The electron repulsion of HOO⁻ from energy bounds alone

HOO⁻ lies in the yz plane, with z pointing from O to O′ and H on the +y side. It has O–H = 0.97 Å, O–O′ = 1.52 Å and ∠HOO′ = 98°. Ĥ is the Coulomb Hamiltonian of 14 electrons (4 more are frozen) in 9 orbitals: 3a′² 4a′² 5a′² 1a″² 6a′² 7a′² 2a″² of Hartree–Fock (RHF) in aug-cc-pVDZ, and the 2 virtual combinations closest to the STO-3G space. Its rounded integrals define a finite-basis problem, not the continuum one. Energies are in mEh, with totals counted from E(RHF) = −150.183 Eh. The Fock levels are 3a′ −1101 (63% on O), 4a′ −831 (70% on O′), 5a′ −388 (69% on O), 1a″ −283 (72% on O), 6a′ −251 (60% on O), 7a′ −144 (89% on O′), 2a″ −118 (72% on O′), 8a′ 634 (64% on O′) and 9a′ 818 (60% on H). Percentages are uncertified weights of orbitals on atoms and, below, of vectors in excitations i → a of the RHF determinant (only the largest are listed).

ψ is the lowest of 302 ¹A′ states (in Cs), and A is the electron repulsion, Σ1/r_ij over pairs of the 14 active electrons (in Eh). Operators are projected on these states. Enclose ⟨A⟩ in ψ from the concavity of the lowest energy of Ĥ + λA, using a sharp floor under the second level and these trial states, found anew at each λ in fixed orbitals: Ritz vectors in the Hartree–Fock determinant's Krylov spaces. Bounds are rounded outwards. Widths are taken from the printed bounds; other table entries, intermediate steps and diagnostics use unrounded values.

As exceptions, the worked example's bounds on ⟨A⟩, its δ, each λ* and ratios quoted in the text come from the printed numbers. The Ritz bound U is rounded up, and Temple's L down.

The RHF value is 43.2. A's spectrum lies between A₋ = 40.17 and A₊ = 48.14. With ψ as a trial state, the lowest ¹A′ level of Ĥ + λ(A − 43.2) obeys E₀(λ) ≤ E₀(0) + λ(⟨A⟩ − 43.2). So ⟨A⟩ is enclosed by a Ritz bound U ≥ E₀(0) and Temple's L = E − σ²/(β − E) ≤ E₀(±λ), where E and σ are a trial state's mean energy and spread. β is the second level (at λ = 0, 91% 7a′ → 8a′) rounded down, and is proved by an untimed Cholesky factorization after lifting the lowest state. λ is in mEh per Eh.

Krylov 6 (6 functions) has U = −71.788. At λ = 10, L = −73.1041 − 7.7017²/(179 + 73.1041) ≈ −73.340, so ⟨A⟩ ≥ 43.2 + (−73.340 + 71.788)/10 ≈ 43.044. At λ = −10, L = −70.9415 − 8.3471²/(167 + 70.9415) ≈ −71.235, so ⟨A⟩ ≤ 43.2 + (−71.788 + 71.235)/10 ≈ 43.145.
λ | E | σ | β | L | ⟨A⟩
−50 | −72.334 | 10.1 | 137 | −72.819 | ≤ 43.221
−20 | −70.568 | 8.74 | 160 | −70.900 | ≤ 43.156
−10 | −70.942 | 8.35 | 167 | −71.235 | ≤ 43.145
−5 | −71.306 | 8.17 | 170 | −71.583 | ≤ 43.159
−2 | −71.581 | 8.06 | 172 | −71.849 | ≤ 43.231
0 | −71.788 | 8.00 | 173 | −72.050 | –
2 | −72.014 | 7.93 | 175 | −72.269 | ≥ 42.959
5 | −72.388 | 7.84 | 176 | −72.636 | ≥ 43.030
10 | −73.104 | 7.70 | 179 | −73.340 | ≥ 43.044
20 | −74.884 | 7.47 | 185 | −75.099 | ≥ 43.034
50 | −82.951 | 7.30 | 198 | −83.141 | ≥ 42.972

Summed over excited states, the uncertified curvature −E₀″(0) is χ = 2×0.800²/857 (61% 5a′ → 9a′) + 2×0.531²/928 (37% 4a′ → 8a′) + 2×0.498²/1363 (30% 3a′ → 9a′) + 2×0.471²/1422 (20% 1a″² → 9a′²) + … ≈ 0.00470. If the uncertainty δ = U − L(0) = 0.262 and χ stayed constant, ±λ would give a width of 2δ/λ + χλ, which is least, 0.099, at λ* = √(0.524/0.00470) ≈ 11. Of the actual 0.10, rounding aside, about 47% comes from curvature, 44% from the errors of L and the rest from the error of U. Upper bounds E cannot replace L: doing so at λ = ±0.1 would claim [43.09155, 43.09202], and miss the true 43.09223.

For each trial space, trying round λ in a range set by λ*, the excitation gap and A's spread, and with the width in units of 0.111, the distance from RHF's 43.203 to the uncertified true 43.092:
trial | dimension | ms each | δ | λ* | best λ tried | lower | upper | width
RHF | 1 | <0.1 | 690 | 540 | 200, −100 | A₋ | A₊ | 72
Krylov 2 | 2 | 0.2 | 68 | 170 | ±100 | 42.1 | 44.8 | 24
Krylov 4 | 4 | 0.3 | 3.7 | 40 | ±50 | 42.91 | 43.34 | 3.9
Krylov 6 | 6 | 0.4 | 0.26 | 11 | ±10 | 43.044 | 43.145 | 0.91
Krylov 8 | 8 | 0.5 | 0.035 | 3.9 | ±5 | 43.073 | 43.112 | 0.35
Krylov 12 | 12 | 0.6 | 0.00036 | 0.39 | ±0.5 | 43.0903 | 43.0942 | 0.035
Krylov 16 | 16 | 0.8 | 3.1×10⁻⁵ | 0.11 | ±0.1 | 43.0916 | 43.0928 | 0.011

From Krylov 6 to Krylov 16, δ shrinks 8400-fold and the width 84-fold. The RHF value, 43.20309, is first excluded by Krylov 6, and Krylov 16 proves that correlation in this space lowers ⟨A⟩ by 0.1102 to 0.1115 Eh.

Varying O–O′, with new orbitals but λ kept near its best value above, Krylov 16 gives:
O–O′ | RHF value | β − U | δ | λ | lower | upper
1.30 Å | 45.29 | 435 | 1.1×10⁻⁶ | ±0.05 | 45.16300 | 45.16331
1.52 Å | 43.2 | 245 | 3.1×10⁻⁵ | ±0.1 | 43.0916 | 43.0928
1.80 Å | 41.07 | 133 | 9.7×10⁻⁵ | ±0.2 | 40.9879 | 40.9899
2.10 Å | 39.27 | 76 | 0.00092 | ±0.5 | 39.2123 | 39.2180
2.40 Å | 37.86 | 43 | 0.0056 | ±0.5 | 37.791 | 37.816

So ⟨A⟩ falls at each step from 1.30 Å to 2.40 Å.